Weighted cluster bounds for the ionic Hubbard model on the dimerized chain at n = 1

Spin-½ electrons move on an infinite one-dimensional lattice with sites A and B in each cell. Each cell's bonds, with the far end's cell offset in brackets, are of two types:
  α (strong): A–B, with t = 1
  β (weak): B–A(1), with t = 0.7
Each site has two bonds.

  H = −Σ_bonds t T_ij + Σ_sites [(U/2) q_i² + ε q_i],

with T_ij = Σ_σ (c†_iσ c_jσ + h.c.) and q_i = n_i − 1. Here U = 4; ε = 1 on A; ε = −1 on B. There is n = 1 electron per site, and e is the ground-state energy per site. How well do clusters of 2 to 8 sites, and stars, bound e from below?

Bounds are rounded outwards (lower ones down, upper ones up), and levels are rounded down unless marked “about”. Unless stated otherwise, gaps and percentages come from the printed numbers.

Single bonds. Sharing each site's terms equally among its bonds writes H as a sum of two-site operators h.
  α, 1 per cell (1 = A, 2 = B): h = −T_12 + (q_1² + q_2²) + 0.5 q_1 − 0.5 q_2. Its covalent and two ionic singlets form [[0, −√2, −√2], [−√2, 3, 0], [−√2, 0, 1]]. With N = 0 to 4 electrons the lowest levels are 2, 1 − 0.5√5 ≥ −0.1181, −1.3235, 1 − 0.5√5 ≥ −0.1181 and 2.
  β, 1 per cell (1 = B, 2 = A): h = −0.7 T_12 + (q_1² + q_2²) − 0.5 q_1 + 0.5 q_2. Its covalent and two ionic singlets form [[0, −0.7√2, −0.7√2], [−0.7√2, 1, 0], [−0.7√2, 0, 3]]. The levels are 2, 1 − 0.1√74 ≥ 0.1397, −0.8018, 1 − 0.1√74 ≥ 0.1397 and 2.
The minima add, so e ≥ [−1.3235 − 0.8018]/2 ≥ −1.0627.

Stars. Give each site its own terms and half of each of its bonds. Its neighbours then enter through a single orbital 2, with hopping ½√(Σt²).
  A: Σt² = 1² + 0.7², so h = −√0.3725 T_12 + 2 q_1² + q_1, with lowest levels 1, 0.5 − 0.05√249 ≥ −0.2890, −0.6543, 1.5 − 0.05√1049 ≥ −0.1195 and 3 for N = 0 to 4.
  B: Σt² = 1² + 0.7², so h = −√0.3725 T_12 + 2 q_1² − q_1, with lowest levels 3, 1.5 − 0.05√1049 ≥ −0.1195, −0.6543, 0.5 − 0.05√249 ≥ −0.2890 and 1 for N = 0 to 4.
So e ≥ [−0.6543 − 0.6543]/2 = −0.6543.

Upper bounds come from trial states. Uncorrelated sites, filled at random so as to minimize just the on-site terms, have energy 0. A Hartree–Fock state (local spins up to 0.37, hardly any net spin) gives e ≤ −0.42160. Matrix-product states of bond dimension 16 and 40 give e ≤ −0.55462 and −0.55471. A gap is the distance from a lower bound to −0.55471, relative to the energy 0.55471 gained over the uncorrelated sites.

Anderson's clusters. Averaging a ground state over the lattice's symmetries keeps its energy and gives equivalent terms equal means. So if a cluster operator h has the same total coefficient, for each type of term, as one cell of H − μ Σ q_i, then 2e = ⟨h⟩, which is at least the lowest level λ of h over all sectors of particle number and Sᶻ. Each bound has its own best μ, and a cluster's means refer to a mixture of the lowest states of h with the right density. The table gives the lower bound on e when each total is shared equally, and when the shares are optimized. Sites are named by position, so B1 is site B of cell 1.
row | sites | bonds | largest sector | equal weights | optimized | gap | seconds
(a) | A0 B0 A1 | 1α 1β | 9 | −0.65507 | −0.64566 | 16% | <0.1
(b) | A0 B0 A1 B1 | 2α 1β | 36 | −0.64554 | −0.61540 | 11% | <0.1
(c) | A0 B0 A1 B1 A2 | 2α 2β | 100 | −0.61372 | −0.57300 | 3.3% | 0.2
(d) | A0 B0 A1 B1 A2 B2 | 3α 2β | 400 | −0.60015 | −0.56917 | 2.6% | 0.7
(e) | A0 B0 A1 B1 A2 B2 A3 | 3α 3β | 1225 | −0.59636 | −0.56000 | 0.95% | 2
(f) | A0 B0 A1 B1 A2 B2 A3 B3 | 4α 3β | 4900 | −0.58464 | −0.55920 | 0.81% | 27
Optimized, (c) with 5 sites beats every equal-weight row.

Number the sites as listed, from 1. Row (a) has bonds α 12, β 23. Its optimized weights, at μ = −0.34, round to
  h = −T_12 − 0.7 T_23 + 1.52 q_1² + 0.48 q_3² + 2 q_2² + 0.92 q_1 + 0.42 q_3 − 0.66 q_2.
With 0, 1, 2, … electrons the lowest levels are about 3.32, 0.12, −1.293, −1.291, −0.47, 1.59, 4.68. The proved minimum gives e ≥ −1.29310/2 = −0.64655. A separate certificate, not shown, has less rounded coefficients, and its own minimum over all particle numbers gives −0.64566.

Row (c) has bonds α 12 34, β 23 45. Its optimized weights, at μ = 0.02, round to
  h = −0.22 T_12 − 0.78 T_34 − 0.45 T_23 − 0.25 T_45 + 0.16 q_1² + 1.84 q_3² + 0.76 q_2² + 1.24 q_4² + 0.06 q_1 + 0.92 q_3 − 0.4 q_2 − 0.62 q_4.
The levels are about 4.04, 1.68, 0.06, −0.87, −1.144, −1.147, −1.132, −0.88, −0.42, 0.88, 3.96. The proved minimum gives e ≥ −1.14652/2 = −0.57326. A separate certificate with less rounded coefficients gives −0.57300.

Row (d) has bonds α 12 34 56, β 23 45. Its optimized weights, at μ = −0.06, round to
  h = −0.12 T_12 − 0.76 T_34 − 0.12 T_56 − 0.35 T_23 − 0.35 T_45 + 0.03 q_1² + 1.48 q_3² + 0.49 q_5² + 0.5 q_2² + 1.47 q_4² + 0.03 q_6² + 0.02 q_1 + 0.76 q_3 + 0.28 q_5 − 0.24 q_2 − 0.72 q_4 + 0.02 q_6.
The levels are about 3.88, 1.31, −0.05, −0.74, −1.03, −1.091, −1.138, −1.05, −0.95, −0.61, 0.11, 1.51, 4.12. The proved minimum gives e ≥ −1.13840/2 = −0.56920. A separate certificate with less rounded coefficients gives −0.56917.

Row (e) has bonds α 12 34 56, β 23 45 67. In its certificate, at μ = 0.02, h is the sum over rows of the coefficient times the average of the operators.
operators | equal share | mean at equal shares (uncertified) | optimized coefficient, rounded
T_ij on α bonds, total −1:
  T_12 | 1/3 | 1.53 | −0.06
  T_34 | 1/3 | 1.46 | −0.52
  T_56 | 1/3 | 1.33 | −0.42
T_ij on β bonds, total −0.7:
  T_23 | 1/3 | 0.50 | −0.21
  T_45 | 1/3 | 0.57 | −0.36
  T_67 | 1/3 | 0.81 | −0.13
q_i² on A, total 2:
  q_1² | 1/4 | 0.24 | 0.02
  q_3² | 1/4 | 0.27 | 0.96
  q_5² | 1/4 | 0.28 | 1.02
  q_7² | 1/4 | 0.15 | 0
q_i² on B, total 2:
  q_2² | 1/3 | 0.25 | 0.24
  q_4² | 1/3 | 0.26 | 1.1
  q_6² | 1/3 | 0.26 | 0.66
q_i on A, total 0.98:
  q_1 | 1/4 | −0.16 | 0
  q_3 | 1/4 | −0.17 | 0.47
  q_5 | 1/4 | −0.17 | 0.51
  q_7 | 1/4 | −0.11 | 0
q_i on B, total −1.02:
  q_2 | 1/3 | 0.15 | −0.13
  q_4 | 1/3 | 0.15 | −0.56
  q_6 | 1/3 | 0.15 | −0.33
The levels are about 4.04, 2.09, 0.78, −0.11, −0.71, −1.05, −1.119, −1.120, −1.115, −1.07, −0.95, −0.39, 0.47, 2.11, 3.96. The proved minimum gives e ≥ −1.12022/2 = −0.56011. A separate certificate with less rounded coefficients gives −0.56000. Equal weights let ⟨T_67⟩ exceed ⟨T_23⟩ by 0.31, and the optimum brings both to about 0.53.

Reweighting (e) gains 0.03636, or 87% of its gap at equal weights. By the unrounded bounds of separate runs, reweighting only q_i² gives 17% of that gain, only T_ij gives 13% and only q_i gives 4%. Reweighting all but q_i² gives 19%, all but T_ij gives 25% and all but q_i gives 55%.

The gap 0.00529 of (e) splits among the terms of H by the difference of their uncertified means:
term | coefficient per site | mean in the bound | in the best trial state | part of the gap
T_ij on α bonds | −0.5 | 1.42042 | 1.44239 | −0.01099
T_ij on β bonds | −0.35 | 0.52898 | 0.46089 | 0.02383
q_i² on A | 1 | 0.24911 | 0.24412 | −0.00499
q_i² on B | 1 | 0.25087 | 0.24412 | −0.00675
q_i on A | 0.5 | −0.16462 | −0.16045 | 0.00209
q_i on B | −0.5 | 0.16462 | 0.16045 | 0.00209
These approximate parts add up to 0.00528.

Result: −0.55920 ≤ e ≤ −0.55471, a gap of 0.81%. The lower bound comes from row (f), by a separate certificate that is not shown. The best mean-field energy found, −0.42160, is too high by 0.13311 to 0.13760.